Symmetry sectors of the t–J model on a graph of five sites and eight bonds

The bonds ⟨ij⟩ are 1–2, 1–3, 2–3, 2–4, 2–5, 3–4, 3–5, 4–5. N electrons, at most one to a site, hop with amplitude −t and interact by Σ J(Sᵢ·Sⱼ − nᵢnⱼ/4). Enclose the lowest eigenvalue E₀, and find its symmetry, for
  (a) N = 4; t = 1; J = 2
  (b) N = 4; t = −1; J = 1

Bounds are rounded outwards (lower ones down, upper ones up), and the distance from E₀ to the levels of any other sector is rounded down.

(a) Label an empty site 0, and order the creation operators by site, ↑ before ↓. A symmetry relabels them, and reordering gives a sign. Take Sᶻ = 0, which every multiplet has. Split the 30 states by their signs under the site swap (2 3)(4 5), the site swap (2 3) and ↑ ↔ ↓. In a sector, the amplitudes of a few configurations fix the rest, and each row below gives Hψ at one of them.

Sector (+ + +), on ↑↑↓↓0, ↑↓0↑↓, 0↑↓↑↓: [[−5, 1, 0], [1, −6, −1], [0, −2, −6]]. Its characteristic polynomial is x³ + 17x² + 93x + 164 = (x + 4)(x² + 13x + 41). The lowest root is −13/2 − √5/2 ≈ −7.6180.

Sector (+ + −), on ↑↑↓↓0, ↑↓0↑↓: [[−5, 1], [1, −4]]. Each diagonal entry, less the sizes of the rest of its row, gives the start of a Gershgorin disc: −6, −5. So no level is below −6.

Sector (+ − +), on ↑↑↓↓0, ↑↑0↓↓, ↑↓↓↑0, ↑↓0↑↓, 0↑↑↓↓, 0↑↓↑↓: [[−1, 1, 2, 1, 0, 0], [2, −1, 0, 2, 1, 0], [4, 0, −3, 2, 0, 0], [1, 1, 1, 0, 0, 1], [0, 2, 0, 0, −4, 4], [0, 0, 0, 2, 2, −2]]. Its polynomial is x⁶ + 11x⁵ + 18x⁴ − 117x³ − 307x² − 122x + 88 = (x³ − 2x² − 5x + 2)(x³ + 13x² + 49x + 44). At x = −6.6 − u, x³ + 13x² + 49x + 44 is −(u³ + 6.8u² + 8.08u + 0.616), which has no zero for u ≥ 0, and at x = −6.5 it has the other sign, 0.125. At x = −2 − u, x³ − 2x² − 5x + 2 is −(u³ + 8u² + 15u + 4). So the lowest root lies between −6.6 and −6.5.

Sector (+ − −), on ↑↑↓↓0, ↑↑0↓↓, ↑↓↓↑0, ↑↓0↑↓, 0↑↑↓↓: [[−1, 1, 0, 1, 0], [2, −1, 0, 2, 1], [0, 0, −3, 2, 0], [1, 1, 1, −2, 0], [0, 2, 0, 0, −4]]. Gershgorin's discs start at −3, −6, −5, −5, −6. So no level is below −6.

Sector (− + +), on ↑↑↓↓0, ↑↑0↓↓, ↑↓0↑↓: [[−3, 1, −1], [2, −3, 2], [−1, 1, −2]]. Gershgorin's discs start at −5, −7, −4. So no level is below −7.

Sector (− + −), on ↑↑↓↓0, ↑↑0↓↓, ↑↓0↑↓, 0↑↓↑↓: [[−3, 1, −1, 0], [2, −3, 2, 0], [−1, 1, −4, −1], [0, 0, −2, −4]]. Gershgorin's discs start at −5, −7, −7, −6. So no level is below −7.

Sector (− − +), on ↑↑↓↓0, ↑↓↓↑0, ↑↓0↑↓: [[−3, 2, −1], [4, −5, 2], [−1, 1, −4]]. Its polynomial is x³ + 12x² + 36x + 25 = (x + 1)(x² + 11x + 25). The lowest root is −11/2 − √21/2 ≈ −7.7913.

Sector (− − −), on ↑↑↓↓0, ↑↓↓↑0, ↑↓0↑↓, 0↑↓↑↓: [[−3, 0, −1, 0], [0, −5, 2, 0], [−1, 1, −2, 1], [0, 0, 2, −4]]. Gershgorin's discs start at −4, −7, −5, −6. So no level is below −7.

So E₀ = −11/2 − √21/2 ≈ −7.7913, in sector (− − +). Every level of the other sectors is at least 0.17 higher. Under ↑ ↔ ↓, total spin S has the sign (−1)^(N/2 − S). The spin is even.

(b) Split the 30 states by their signs under the site swap (2 3)(4 5), the site swap (2 3) and ↑ ↔ ↓.

Sector (+ + +), on ↑↑↓↓0, ↑↓0↑↓, 0↑↓↑↓: [[−1, −1, 0], [−1, −3/2, 1], [0, 2, −3]]. Its polynomial is x³ + (11/2)x² + 6x − 1/2. At x = −3.95 − u, it is −(u³ + 6.35u² + 9.3575u + 0.0161…), and at x = −3.94 it is about 0.077. So the lowest root lies between −3.95 and −3.94.

Sector (+ + −), on ↑↑↓↓0, ↑↓0↑↓: [[−1, −1], [−1, −1/2]]. Gershgorin's discs start at −2, −3/2. So no level is below −2.

Sector (+ − +), on ↑↑↓↓0, ↑↑0↓↓, ↑↓↓↑0, ↑↓0↑↓, 0↑↑↓↓, 0↑↓↑↓: [[−2, −1, 1, −1, 0, 0], [−2, −2, 0, 1, −1, 0], [2, 0, −3, −2, 0, 0], [−1, 1/2, −1, −3/2, 0, −1], [0, −2, 0, 0, −2, 2], [0, 0, 0, −2, 1, −1]]. Its polynomial is x⁶ + (23/2)x⁵ + (81/2)x⁴ + (45/2)x³ − (227/2)x² − 148x − 38 = (x³ + 2x² − 5x − 2)(x³ + (19/2)x² + (53/2)x + 19). At x = −4.82 − u, x³ + (19/2)x² + (53/2)x + 19 is −(u³ + 4.96u² + 4.6172u + 0.00236…), and at x = −4.81 it is about 0.043. At x = −4 − u, x³ + 2x² − 5x − 2 is −(u³ + 10u² + 27u + 14). So the lowest root lies between −4.82 and −4.81.

Sector (+ − −), on ↑↑↓↓0, ↑↑0↓↓, ↑↓↓↑0, ↑↓0↑↓, 0↑↑↓↓: [[−2, −1, 0, −1, 0], [−2, −2, 0, 1, −1], [0, 0, −3, −2, 0], [−1, 1/2, −1, −5/2, 0], [0, −2, 0, 0, −2]]. Its polynomial is x⁵ + (23/2)x⁴ + 45x³ + (129/2)x² + 12x − 24 = (x + 4)(x⁴ + (15/2)x³ + 15x² + (9/2)x − 6). At x = −4.39 − u, x⁴ + (15/2)x³ + 15x² + (9/2)x − 6 is u⁴ + 10.06u³ + 31.8576u² + 31.99…u + 0.206…, and at x = −4.38 it is about −0.11. The factor x + 4 vanishes at −4. So the lowest root lies between −4.39 and −4.38.

Sector (− + +), on ↑↑↓↓0, ↑↑0↓↓, ↑↓0↑↓: [[−3, −1, 1], [−2, 0, 1], [1, 1/2, 1/2]]. Its polynomial is x³ + (5/2)x² − 5x + 3/2 = (x − 1)(x² + (7/2)x − 3/2). The lowest root is −7/4 − √73/4 ≈ −3.8860.

Sector (− + −), on ↑↑↓↓0, ↑↑0↓↓, ↑↓0↑↓, 0↑↓↑↓: [[−3, −1, 1, 0], [−2, 0, 1, 0], [1, 1/2, −1/2, 1], [0, 0, 2, −2]]. Its polynomial is x⁴ + (11/2)x³ + 3x² − (21/2)x + 3. At x = −4.11 − u, it is u⁴ + 10.94u³ + 36.5376u² + 34.14…u + 0.328…, and at x = −4.1 it is −0.0094. So the lowest root lies between −4.11 and −4.1.

Sector (− − +), on ↑↑↓↓0, ↑↓↓↑0, ↑↓0↑↓: [[0, 1, 1], [2, −1, −2], [1, −1, −7/2]]. Its polynomial is x³ + (9/2)x² − (3/2)x − 4 = (x − 1)(x² + (11/2)x + 4). The lowest root is −11/4 − √57/4 ≈ −4.6375.

Sector (− − −), on ↑↑↓↓0, ↑↓↓↑0, ↑↓0↑↓, 0↑↓↑↓: [[0, 0, 1, 0], [0, −1, −2, 0], [1, −1, −5/2, −1], [0, 0, −2, −2]]. Its polynomial is x⁴ + (11/2)x³ + (9/2)x² − 4x − 2. At x = −4.25 − u, it is u⁴ + 11.5u³ + 42.75u² + 51.28…u + 0.324…, and at x = −4.24 it is about −0.18. So the lowest root lies between −4.25 and −4.24.

So −4.82 ≤ E₀ ≤ −4.81, in sector (+ − +). Every level of the other sectors is at least 0.17 higher. The spin is even.